Twelve bosons on Haldane's sphere at 2l = 10 with gate-screened repulsion

N = 12 bosons share the 11 orbitals of one Landau level on a sphere, a finite shell with l = 5. That is the value 2l = N − 2 of the Moore–Read ν = 1 state. With n_m the number of pairs of angular momentum 2l − m (m even), and Haldane's pseudopotentials V_m as coefficients,
H = 0.7368 n₀ + 0.1767 n₂ + 0.1052 n₄ + 0.079 n₆ + 0.0675 n₈ + 0.0635 n₁₀.
These are the rounded values for 1/r − 1/√(r² + 16) (in units of e²/εℓ) in the n = 0 Landau level, with r the chord in magnetic lengths ℓ and radius √5. There is no neutralizing background. Bound the ground-state energy E.

Bounds are rounded outwards (lower ones down, upper ones up), and the certificate's constant down. Gaps come from the printed numbers.

The 6 numbers n_m ≥ 0 sum to 66. Spread evenly over the pair states they give 20.96, the mean energy of all 646,646 states. The occupations 20006000040 of the L_z orbitals give E ≤ 15.68. An unrestricted condensate (50 ms) gives E ≤ 16.81. The best vector in 16,660 occupation states (0.4 s) gives E ≤ 13.16. Gaps to the best upper bound are given as shares of the 7.80 gained below that mean.

Minimizing ⟨H⟩ over mean n_m, under conditions that every state obeys, bounds E from below. The rank-k density multipole has the square G_k = 12 + 2 Σ R_k(m) n_m ≥ 0, where the 6j symbol in R_k(m) = 11(−1)^m{5 5 10−m; 5 5 k} makes it a polynomial in x = (10 − m)(11 − m)/60 − 1: R₁ = x, R₂ = (60 x² + x − 20)/39.
With G₁ alone, the minimum 8.91 has n₂ = 27.6 and n₄ = 38.4, where R₁ ≈ 0.200, −0.300 and G₁ = 0. Dually, with rounded multipliers, every V_m ≥ 0.1481 + 0.1430 R₁, and Σ R_k n_m ≥ −6, so E ≥ 66·0.1481 − 6·0.1430 ≥ 8.91.
With G₁ and G₂ alone, the minimum 9.93 has n₀ ≈ 0.172, n₂ = 945/19 and n₁₀ = 177/11, where R₂ ≈ 0.577, −0.446, 1.000 and G₁ = G₂ = 0. Dually, again with rounded multipliers, every V_m ≥ 0.2152 + 0.4319 R₁ + 0.2801 R₂, so E ≥ 66·0.2152 − 6·0.7120 ≥ 9.93.
With G₁, …, G₃ alone, the minimum 12.36 has n₀ ≈ 5.72, n₂ ≈ 35.17, n₆ = 144/7 and n₈ ≈ 4.54, where R₃ ≈ 0.330, −0.338, 0.295, −0.451 and G₁ = G₂ = G₃ = 0.
Each row gives the bound, and the multipole that its minimum violates most, both from unrounded n_m.
conditions | E ≥ | gap | worst multipole | time
G_k, k ≤ 1 | 8.91 | 54% | G₂ = −42 | <1 ms
G_k, k ≤ 2 | 9.93 | 41% | G₃ = −54 | <1 ms
G_k, k ≤ 3 | 12.36 | 10% | all ≥ 0 | <1 ms
Onsager's choice, subtracting the potential's own multipole expansion, gives 11.25 (gap 24%).

A rounded certificate for the full linear program subtracts
0.181 G₁ + 0.13 G₂ + 0.048 G₃
from H, leaving the constant −4.3080 and pair energies ≥ 0.2519. So E ≥ 66·0.2519 − 4.3080 ≥ 12.31. The best trial state's excess of 0.85 over that sits, by unrounded values, in G₃ (40%), n₄ (32%) and G₂ (23%), with the other 5% in smaller terms. The unrounded certificate, which isn't printed, proves the stronger 12.36.

In all, 12.36 ≤ E ≤ 13.16, with the lower bound from the unrounded certificate.

The mean n_m at each optimum, and the structure factor from all the unrounded n_m (uncertified):
m | x | spread evenly | linear program | best trial
0 | 0.83 | 21.00 | 5.72 | 7.61
2 | 0.20 | 17.00 | 35.17 | 28.01
4 | −0.30 | 13.00 | 0 | 10.78
6 | −0.67 | 9.00 | 20.57 | 12.92
8 | −0.90 | 5.00 | 4.54 | 5.85
10 | −1.00 | 1.00 | 0 | 0.83
G_k/12 for k = 1, …, 10, linear program: 0, 0, 0, 0.60, 4.52, 3.29, 0.94, 1.47, 2.72, 1.97.
Best trial: 0.00, 0.13, 0.58, 1.49, 2.92, 2.57, 1.90, 1.88, 2.23, 2.07.

Adding ⟨H⟩ ≤ 13.16 and extremizing each quantity proves that every ground state has 5.72 ≤ ⟨n₀⟩ ≤ 7.84, 23.45 ≤ ⟨n₂⟩ ≤ 35.65, ⟨G₅⟩ ≤ 54.25 and G₁ ≤ 4.41. As L(L + 1) = 30 G₁, its angular momentum is L ≤ 11, out of a possible 60.